Barta bounds for the 3dδ level of FN¹⁵⁺ at R = 0.8

An electron in ℝ³ has H = −½Δ − 9/r_A − 7/r_B in atomic units, with A and B fixed 0.8 apart. With ξ = (r_A+r_B)/0.8 and η = (r_B−r_A)/0.8, 3dδ is ρ²e^(2iφ)f(ξ)g(η), in cylindrical ρ and φ, where f has no node and g has no node. We enclose its energy E without any integral.

Bounds are rounded outwards (lower ones down, upper ones up). Gaps come from the printed bounds.

The atomic ψ = ρ²e^(2iφ)exp(−3r_A) has Hψ/ψ = −9/2 − 7/r_B, which has no floor. With both cusps, ρ²e^(2iφ)exp(−3r_A − (7/3)r_B) has Hψ/ψ = −65/9 − 7cos θ, where AB subtends θ at the electron, so −128/9 ≤ E ≤ −2/9.

For E = −(25/8)p², 2r_Ar_B(H−E) acts on fg as the sum of
X = −(ξ²−1)∂² − 6ξ∂ + p²(ξ²−1) − 12.8ξ and Y = −(1−η²)∂² + 6η∂ + p²(1−η²) − 1.6η.
X's lowest eigenvalue α and Y's lowest β grow with p and cancel at 3dδ, so α + β ≥ 0 at some p proves E ≥ −(25/8)p². By Barta's inequality they lie within the ranges of Xf/f and Yg/g for positive trial functions.

From below, take p = 1.895, t = (ξ−1)/(ξ+1) in [0,1), and f = (ξ+1)^(0.38) e^(−1.895ξ)h(t). Then Xf/f has the term (3.79×3.38 − 12.8)ξ ≥ 0.0102, and the rest is −2.5802 − 0.9044t − [t(1−t)²h″ + (3 − 8.82t − 1.76t²)h′]/h. Put h = exp(∫v dt) with v = 0.09. That makes the rest
−2.8502 − 0.1187t + 0.1746t² − 0.0081t³,
whose turning and end values are −2.8502 at t = 0, −2.8707 at 0.35 and −2.8024 at 1. Adding the ξ term's 0.0102, α ≥ −2.861.
Put g = exp(∫v dη) with v = 0.31 + 0.53η. Then Yg/g = 3.5910 − 1.6η − 3.5910η² − (1−η²)(0.6261 + 0.3286η + 0.2809η²) + 6η(0.31 + 0.53η)
= 2.9649 − 0.0686η − 0.0658η² + 0.3286η³ + 0.2809η⁴,
whose turning and end values are 2.9200 at η = −1, 2.9176 at −0.93, 2.9740 at −0.23, 2.9495 at 0.29 and 3.4400 at 1. So β ≥ 2.917, α + β ≥ 0.056, and E ≥ −(25/8)(1.895)² ≥ −11.222. Here and below, coefficients are shown rounded, but each step and value uses the exact ones.

From above, take p = 1.88, and f = (ξ+1)^(0.4) e^(−1.88ξ)h(t). Then Xf/f has the term (3.76×3.4 − 12.8)ξ ≤ −0.016, and the rest is −2.704 − 0.96t − [t(1−t)²h″ + (3 − 8.72t − 1.8t²)h′]/h. Put h = exp(∫v dt) with v = 0.09. That makes the rest
−2.974 − 0.1833t + 0.1782t² − 0.0081t³,
whose turning and end values are −2.9740 at t = 0, −3.0223 at 0.53 and −2.9872 at 1. Adding the ξ term's −0.016, α ≤ −2.990.
Put g = exp(∫v dη) with v = 0.3 + 0.46η. Then Yg/g = 3.5344 − 1.6η − 3.5344η² − (1−η²)(0.55 + 0.276η + 0.2116η²) + 6η(0.3 + 0.46η)
= 2.9844 − 0.076η − 0.436η² + 0.276η³ + 0.2116η⁴,
whose turning and end values are 2.5600 at η = −1, 2.9876 at −0.08, 2.8630 at 0.69 and 2.9600 at 1. So β ≤ 2.988, α + β ≤ −0.002, and E ≤ −(25/8)(1.88)² ≤ −11.045.

At p = 1.895, α's floor −2.861 becomes −3.48 without the coefficient 0.09. At p = 1.895, β's floor 2.917 becomes 1.58 without the coefficient 0.31 and −0.26 without the coefficient 0.53. Without (ξ+1)^(0.38), Xf/f would fall like −1.43ξ and give no bound.

Tuning p and the polynomials in the two exponents, of the listed degrees in t and η, gives these bounds on E. It starts from a fit to the finite-difference results below. The slack is how far the floors lie under α and β at the true p.
degrees | lower | upper | gap/(−E) | slack under α, β | time
0, 0 | −16.5 | −10.2 | 57% | 0.6, 5 | 2 ms
0, 1 | −14.3 | −10.5 | 34% | 0.6, 3 | 20 ms
1, 2 | −11.153 | −11.063 | 0.81% | 0.002, 0.03 | 60 ms
1, 3 | −11.136 | −11.089 | 0.42% | 0.002, 0.007 | 50 ms
2, 4 | −11.1306 | −11.1282 | 0.022% | 0.0002, 0.002 | 50 ms
3, 6 | −11.129297 | −11.129222 | 0.00067% | <10⁻⁶, 5×10⁻⁵ | 70 ms
4, 8 | −11.1292640 | −11.1292617 | 2.1×10⁻⁵% | <10⁻⁶, 1×10⁻⁶ | 90 ms

Finite differences, uncertified, give E ≈ −11.1293 and α = −β ≈ −2.951. At degree 2, the best Yg/g touches its floor at −0.87 (weight 0.14) and 0.28 (weight 0.86), the weights being the Lagrange multipliers of the search for the highest floor. As a distribution these have ⟨η⟩ = 0.12 and ⟨η²⟩ = 0.17, against the true 0.09 and 0.16.